Temple and Schur bounds for Cu₄ as a three-armed star

All 4 sites are Cu²⁺ (s = 1/2). H = Σ J Sᵢ·Sⱼ over 3 bonds (model values, cm⁻¹):
J = 10 on 1–3
J = 9 on 1–2
J = 8 on 1–4
Bound E(S), the lowest energy of total spin S, and find the ground state's spin.

Bounds are rounded outwards (lower ones down, upper ones up), and the squared elements w and the terms of Schur's sum are rounded up. Errors and differences come from the printed numbers.

With S(…) summing spins, H is H₀ = 9 S₁·S(2,3,4) plus V = S₁·S₃ − S₁·S₄. If S(2,4) and S(2,3,4) have spins a and b, H₀ has Kambe's levels ε = −4.5 b(b+1) + 4.5 S(S+1) − 3.375. Piece by piece,
  S₁·S₃ ≥ −(1/2)×(1/2 + 1) = −0.75
  −S₁·S₄ ≥ −(1/2)×(1/2) = −0.25
So V ≥ −0.75 − 0.25 = −1.

By Weyl, a sector's nth level is at least its nth ε − 1; ρ is this bound for n = 2. Its first Kambe state has ⟨H⟩ = η ≥ E, where each bond of V adds J × projection factors × the dot product of the groups it joins. V's squared elements w to other states follow from 6j symbols, and only nonzero ones are listed. Temple gives E ≥ η − Σw/(ρ − η) if η < ρ. The Schur complement gives E ≥ L if L < ρ and Σ w/(ε − 1 − L) ≤ η − L.

S = 1, 3 multiplets: (a, b) = (1, 3/2) at ε = −11.25, (0, 1/2) at 2.25, (1, 1/2) at 2.25.
  η = −11.25 + 1×(1/3)×(−5/4) − 1×(1/3)×(−5/4) = −11.25, and ρ = 1.25.
  To (0, 1/2) at 2.25: w < 0.1667
  To (1, 1/2) at 2.25: w = (2×1 + 1)²×1/18 = 0.5
  Temple: E ≥ −11.25 − 0.6667/12.5 ≥ −11.3034.
  Schur: L = −11.3032 works, as 0.1667/12.5532 + 0.5/12.5532 ≤ 0.01328 + 0.03984 = 0.05312 ≤ 0.0532.

S = 0, 2 multiplets: (a, b) = (0, 1/2) at ε = −6.75, (1, 1/2) at −6.75.
  η = −6.75 + 1×(−3/4) + 0 = −7.5. The lowest ε is degenerate, so Weyl's E ≥ −7.75 stands.

Diagonalization certifies −11.29923 ≤ E(1) ≤ −11.29922. Errors from that upper end, relative to η − E ≈ −11.25 + 11.29922 = 0.04922, with Schur and Ritz keeping the lowest Kambe states exactly:
  Weyl: ≥ −12.25 (1932%)
  Temple: ≥ −11.3034 (8.5%)
  1 state: ≥ −11.3032 (8.1%), ≤ −11.25 (100%)

For other spins Weyl gives E(2) ≥ 5.75 from (1, 3/2). So S = 1 is lowest, by between −7.75 + 11.29922 = 3.54922 and −7.5 + 11.29923 = 3.79923 cm⁻¹.